Seven s and d bosons between the U(5), O(6) and SU(3) limits: the lowest L = 2 level

In the interacting boson model of a nucleus, seven bosons occupy one s and five d states. With n_d the number of d bosons, d̃_m = (−1)^m d_(−m) and T_k = [d† × d̃] coupled to rank k,
H = 25 n_d − Q·Q + 2 T₃·T₃, Q = d†s + s†d̃ − 0.2 (√7/2) T₂,
in units of the quadrupole strength. Bound E, the lowest energy with angular momentum L = 2.

After allowing for any numerical error, bounds are rounded outwards (lower ones down, upper ones up), and gaps come from the printed numbers. In the pair matrices, diagonal elements are rounded down, and the others away from zero.

Q = 0.8 Q′ + 0.2 Q″ mixes generators of O(6) and SU(3), so Q·Q = 0.8 Q′·Q′ + 0.2 Q″·Q″ − 0.28 T₂·T₂. In the labels σ of O(6) and τ of O(5), Q′·Q′ = σ(σ + 4) − τ(τ + 3), while Q″·Q″ = C/2 − 3L(L + 1)/8 with the SU(3) Casimir C = λ² + μ² + λμ + 3λ + 3μ, and T₂·T₂ = [4n_d(n_d + 5) − 4τ(τ + 3) + L(L + 1)]/14. Also T₃·T₃ = τ(τ + 3)/2 − L(L + 1)/10. So at L = 2, H = f − 0.8 σ(σ + 4) − 0.1 C, with f = 25.4 n_d + 0.08 n_d² + 1.72 τ(τ + 3) − 0.63, and E is at least the sum of the parts' minima. This L allows τ = 1, 2, 4, 5, 7 with n_d = τ, τ + 2, …, and f is least at n_d = 1, τ = 1. With σ ≤ 7 and C ≤ 14·17 (at λ = 14, μ = 0), E ≥ 31.73 − 61.6 − 23.8 ≥ −53.67. The first two parts both conserve τ, and together are tridiagonal in n_d, since σ(σ + 4) = 7·11 − P†P with P = d̃·d̃ − s². At τ = 1 the diagonal is (−5.87, 42.37, 104.05, 179.17) and the off-diagonal −0.8·(√420, √432, √132), with no eigenvalue below −11.14. Next, τ = 2 has none below 18.09, τ = 4 none below 92.18 and τ = 5 none below 136.66, nor does the remaining τ. So E ≥ −11.14 − 23.8 ≥ −34.94.

H is also a sum over 21 pairs, once one-body terms are shared among 6 partners. On the pair states (s², d²) of spin 0, (sd, d²) of spin 2 and d² of spin 4, the pair Hamiltonian, rounded so that its lowest eigenvalues can only fall, is [−1.6667, −4.4722; −4.4722, 3.17], [1.6216, 0.7484; 0.7484, 12.14] and 9.27, with lowest eigenvalues ≥ −4.3326, 1.5686 and 9.27. So E ≥ 21·(−4.3326) ≥ −90.99. Fixing ⟨L·L⟩ = 6 gives −51.11. That optimum is no state, since its unrounded moments give ⟨|d†s − s†d̃|²⟩ ≈ −9.1 and ⟨T₃·T₃⟩ ≈ −1.5.

Squares of one-body operators can't be negative, so they can be subtracted from H first, as can any multiple of L·L − 6, which vanishes in this sector. The best choice, rounded, is O₁†·O₁ + 1.08 (L·L − 6), with O₁ = −0.4 d†s + 1.4 s†d̃ + 0.1 (√7/2) T₂. The pair matrices become [−1.6248, −1.9678; −1.9678, 13.5844], [−1.7327, 0.5613; 0.5613, 16.1169] and −1.8906, with lowest eigenvalues ≥ −1.8753, −1.7504 and −1.8906. So E ≥ 21·(−1.8906) ≥ −39.71. Unrounded, the bound is −39.11. Reoptimized, it falls to −45.05 without the squares of rank 2, while any other one kind can be left out to these digits.

The lowest L = 2 states of the three symmetry limits, and diagonalization (64 states), give upper bounds. The relaxations' moments are uncertified.
source | bound on E | ⟨n_d⟩ | ⟨n_d²⟩ | ⟨Q·Q⟩ | ⟨T₃·T₃⟩
U(5) vibrator | ≤ −15.26 | 1.00 | 1.00 | 43.07 | 1.40
O(6) γ-soft rotor | ≤ 1.24 | 2.87 | 10.11 | 73.44 | 1.40
SU(3) rotor | ≤ 49.53 | 4.38 | 20.94 | 69.21 | 4.56
diagonalization | ≤ −23.89 | 1.32 | 2.31 | 59.70 | 1.43
with squares (30 ms) | ≥ −39.11 | 0.66 | 2.49 | 56.20 | 0.32
pairs and L·L (20 ms) | ≥ −51.11 | 0.95 | 6.63 | 71.86 | −1.47
So −34.94 ≤ E ≤ −23.89, with the lower bound from the tridiagonal matrices. Relative to the quadrupole energy 59.70, the gaps are 50% for the separate Casimirs, 19% for the tridiagonal bound, 46% for pairs with ⟨L·L⟩ fixed and 25% with squares. Those last two fix only the mean of L·L, and mixing 1/35 of the true L = 14 level into the L = 0 one meets that at the energy (1/35)·194.67 + (34/35)·(−45.03) ≈ −38.18, which no positivity condition could exclude.

Two lower bounds and the upper bound, for even L up to 8:
L | tridiagonal | with squares | E ≤
0 | −57.90 | −45.36 | −45.03
2 | −34.94 | −39.11 | −23.89
4 | −7.18 | −24.05 | 2.17
6 | 25.02 | −0.37 | 32.71
8 | 61.45 | 32.03 | 67.43
E(2) − E(0) lies between 10.09 and 21.47, and the ratio [E(4) − E(0)]/[E(2) − E(0)] between 1.77 and 4.68.